Two unequal rooms joined by two doors

The hard box 0 < x < 22, 0 < y < 11 has a thin hard wall at x = 13, open for 0 < y < 1 and 6 < y < 10. Bound the lowest levels of the continuum −∇².

Bounds, including those on the lowest level's shift, are rounded outwards (lower ones down, upper ones up). Gaps, percentages and the shift come from the printed numbers.

Without the wall, the first levels are 5π²/484 = 0.1020 and 2π²/121 = 0.1631. With the doors shut, the first is 290π²/20449 = 0.139967. At energy E, the mode sin qy with q = mπ/11 has κ = √(q² − E), and with unit value at the wall and zero at both ends, its slope drops there by D = κ(coth 13κ + coth 9κ).

Weinstein's method lowers the levels by relaxing ψ = 0 on the wall to the single condition ∫gψ dy = 0. Take g = −1 on (1, 1.25), 2 on (1.25, 5.75), 12 on (5.75, 6), 5 on (10, 10.25) and 1 on (10.25, 11), so that G = ∫g sin qy dy = [−cos(q) + 3 cos(5q/4) + 10 cos(23q/4) − 12 cos(6q) + 5 cos(10q) − 4 cos(41q/4) − cos(11q)]/q. At E = 0.135:

m | κ | D | G | G²/D ≤
1 | 0.231156i | −1.8113 | 10.3532 | −59.17
2 | 0.43734 | 0.8750 | 4.5684 | 23.86
3 | 0.7740 | 1.548 | −1.341 | 1.17
4 | 1.0817 | 2.163 | −1.778 | 1.47
5 | 1.380 | 2.760 | 4.054 | 5.96
6 | 1.6737 | 3.347 | −3.242 | 3.15
7 | 1.965 | 3.930 | −1.964 | 0.99
8 | 2.255 | 4.510 | −1.095 | 0.27
9 | 2.544 | 5.088 | 2.793 | 1.54
10 | 2.8323 | 5.665 | −3.940 | 2.75

The later terms add at most 8.98, for a total of at most −9.03. A negative total means that the constraint removes the one level below E, so λ₁ ≥ 0.135. From above, let ψ solve −∇²ψ = Eψ in each room. Across the doors it is piecewise linear, with 0 at the ends and 0 at 0.5, 5 at 6.5, 6 at 8 and 3 at 9.5. Its transform is F = [−10 sin(6q) + 28/3 sin(13q/2) + 8/3 sin(8q) + 4 sin(19q/2) − 6 sin(10q)]/q². At E = 0.137:

m | κ | D | F | F²D ≤
1 | 0.2354422i | −3.0497 | 12.7950 | −499.2
2 | 0.43505 | 0.8705 | −14.244 | 176.7
3 | 0.7727 | 1.545 | 5.080 | 39.9
4 | 1.08077 | 2.1615 | 4.0866 | 36.1
5 | 1.379 | 2.758 | −5.507 | 83.7
6 | 1.673 | 3.346 | 1.540 | 8.0
7 | 1.9646 | 3.929 | 0.912 | 3.3
8 | 2.2546 | 4.509 | 0.417 | 0.8
9 | 2.5436 | 5.087 | −2.103 | 22.5
10 | 2.832 | 5.664 | 1.297 | 9.6

The later terms add at most 57.1, for a total of at most −61.5. This has the sign of ∫|∇ψ|² − Eψ², so λ₁ ≤ 0.137. With several functions of each kind the sums become matrices, whose negative eigenvalues count the levels. The first row below starts afresh, with a constant g on each piece of wall and a single hat function in each door, and later rows subdivide these, most finely near the wall's tips.

functions g, ψ | λ₁ | λ₂ | λ₃ | λ₄ | λ₁'s gap/shift | time
2, 2 | 0.1335 to 0.1375 | 0.1864 to 0.1960 | 0.286 to 0.304 | 0.3698 to 0.3795 | 109% | 0.1 s
9, 7 | 0.13613 to 0.13647 | 0.1925 to 0.1934 | 0.2978 to 0.2993 | 0.3770 to 0.3779 | 9.3% | 0.2 s
18, 16 | 0.136254 to 0.136329 | 0.1928 to 0.1930 | 0.2983 to 0.2987 | 0.3773 to 0.3776 | 2.0% | 0.2 s
37, 33 | 0.1362861 to 0.1362945 | 0.1928 to 0.1930 | 0.2984 to 0.2986 | 0.3774 to 0.3775 | 0.23% | 0.4 s

The shift of λ₁ from the shut room is 0.003672 to 0.003681, and the table divides by the first. That is 9.7% of what removing the wall would give, with 45% of it open.